Testing second-order perturbation theory for a cosine potential between two walls

(a) A particle on 0 < θ < π, with ψ = 0 at both ends, has H = −d²/dθ² + V with V = −4 cos θ (ħ²/2m = 1). E₀ is its lowest energy. Let C be the energy through second order in P = V. First order is too high and the second-order term is negative, which suggests E₀ ≥ C. Prove or refute this.
(b) As in (a), with V = −6 cos θ.

Bounds are rounded outwards (lower ones down, upper ones up), and in the proof C is rounded towards E₀. Gaps and percentages come from the rounded numbers as printed.

(a) Writing ψ = f(θ) sin θ turns H into −∇² + V on f, where ∇²f = f″ + 2f′ cot θ, with weight sin²θ, and V gains the constant 1. With c = cos θ ∈ [−1, 1] and the constant 1 included, V = 1 − 4c.

Without P = −4c the state is φ = 1, at energy 1. Averaging over the normalized measure, ⟨cⁿ⁺²⟩/⟨cⁿ⟩ = (n + 1)/(n + 4) and odd moments vanish, so ⟨c²⟩ = 1/4. Then the first order is ⟨−4c⟩ = 0. The correction gφ solves −∇²g = 4c, and matching powers gives g = 4c/3. The second order is
  ⟨gP⟩ = ⟨−16c²/3⟩ = −4/3
so C = 1 − 4/3 = −1/3 < −0.3333.

For real W(θ), integrating ‖f′ + Wf‖² by parts gives H = A†A + U, with A = d/dθ + W and U = V + div W − W², where div W = W′ + 2W cot θ. As A†A ≥ 0, E₀ ≥ inf U, and a number lies under U if the difference can be written with no negative term. With W = a sin θ, U = a²c² + (3a − 4)c + 1 − a², and inf U is largest near a = 1.00. For W = sin θ,
  div W = 3c and W² = 1 − c²
  U = c² − c
  U + 1/4 = c² − c + 1/4 = (c − 1/2)² ≥ 0
so E₀ ≥ −1/4 = −0.25. That exceeds C, so the claim is true here.

Upper bound. The mean energy of any trial state is at least E₀. Take f = 1 + c, so that f′ = −sin θ. Averaging over the normalized measure, ⟨cⁿ⁺²⟩/⟨cⁿ⟩ = (n + 1)/(n + 4) and odd moments vanish, so ⟨c²⟩ = 1/4. Then
  norm = ⟨c² + 2c + 1⟩ = 1/4 + 1 = 5/4
  kinetic = ⟨−c² + 1⟩ = −1/4 + 1 = 3/4
  potential = ⟨−4c³ − 7c² − 2c + 1⟩ = −7/4 + 1 = −3/4
and E₀ ≤ (3/4 − 3/4)/(5/4) = 0.

A more flexible state does better. Take f = 1 + 5c/4 + c²/2, so that f′ = (−c − 5/4) sin θ. With ⟨c⁴⟩ = 1/8 as well,
  norm = ⟨c⁴/4 + 5c³/4 + 41c²/16 + 5c/2 + 1⟩ = 1/32 + 41/64 + 1 = 107/64
  kinetic = ⟨−c⁴ − 5c³/2 − 9c²/16 + 5c/2 + 25/16⟩ = −1/8 − 9/64 + 25/16 = 83/64
  potential = ⟨−c⁵ − 19c⁴/4 − 9c³ − 119c²/16 − 3c/2 + 1⟩ = −19/32 − 119/64 + 1 = −93/64
and E₀ ≤ (83/64 − 93/64)/(107/64) = −10/107 < −0.0934.

So −0.2500 ≤ E₀ ≤ −0.0934, a gap of 4.0% of the zero-point energy (3.90). Numerically (uncertified) E₀ ≈ −0.09734. On the same scale the lower bound misses it by 3.9%, and the upper bounds 0.0000 and −0.0934 by 2.5% and 0.10%. C ≈ −0.33333 lies below the numerical E₀ by 6.1% of that scale.

(b) With c = cos θ ∈ [−1, 1] and the constant 1 included, V = 1 − 6c.

Without P = −6c the state is φ = 1, at energy 1. Averaging over the normalized measure, ⟨cⁿ⁺²⟩/⟨cⁿ⟩ = (n + 1)/(n + 4) and odd moments vanish, so ⟨c²⟩ = 1/4. Then the first order is ⟨−6c⟩ = 0. The correction gφ solves −∇²g = 6c, and matching powers gives g = 2c. The second order is
  ⟨gP⟩ = ⟨−12c²⟩ = −3
so C = 1 − 3 = −2.

With W = a sin θ, U = a²c² + (3a − 6)c + 1 − a², and inf U is largest near a = 1.32. For W = (4/3) sin θ,
  div W = 4c and W² = 16/9 − 16c²/9
  U = 16c²/9 − 2c − 7/9
  U + 11/8 = 16c²/9 − 2c + 43/72 = (16/9)(c − 9/16)² + 5/144 ≥ 0
so E₀ ≥ −11/8 = −1.375. That exceeds C, so the claim is true here.

Upper bound. Take f = 1 + c, so that f′ = −sin θ. Averaging over the normalized measure, ⟨cⁿ⁺²⟩/⟨cⁿ⟩ = (n + 1)/(n + 4) and odd moments vanish, so ⟨c²⟩ = 1/4. Then
  norm = ⟨c² + 2c + 1⟩ = 1/4 + 1 = 5/4
  kinetic = ⟨−c² + 1⟩ = −1/4 + 1 = 3/4
  potential = ⟨−6c³ − 11c² − 4c + 1⟩ = −11/4 + 1 = −7/4
and E₀ ≤ (3/4 − 7/4)/(5/4) = −4/5 = −0.8.

A more flexible state does better. Take f = 1 + 5c/3 + c², so that f′ = (−2c − 5/3) sin θ. With ⟨c⁴⟩ = 1/8 as well,
  norm = ⟨c⁴ + 10c³/3 + 43c²/9 + 10c/3 + 1⟩ = 1/8 + 43/36 + 1 = 167/72
  kinetic = ⟨−4c⁴ − 20c³/3 + 11c²/9 + 20c/3 + 25/9⟩ = −1/2 + 11/36 + 25/9 = 31/12
  potential = ⟨−6c⁵ − 19c⁴ − 76c³/3 − 137c²/9 − 8c/3 + 1⟩ = −19/8 − 137/36 + 1 = −373/72
and E₀ ≤ (31/12 − 373/72)/(167/72) = −187/167 < −1.119.

So −1.375 ≤ E₀ ≤ −1.119, a gap of 5.3% of the zero-point energy (4.86). Numerically (uncertified) E₀ ≈ −1.1409. On the same scale the lower bound misses it by 4.8%, and the upper bounds −0.800 and −1.119 by 7.0% and 0.45%. C = −2 lies below the numerical E₀ by 18% of that scale.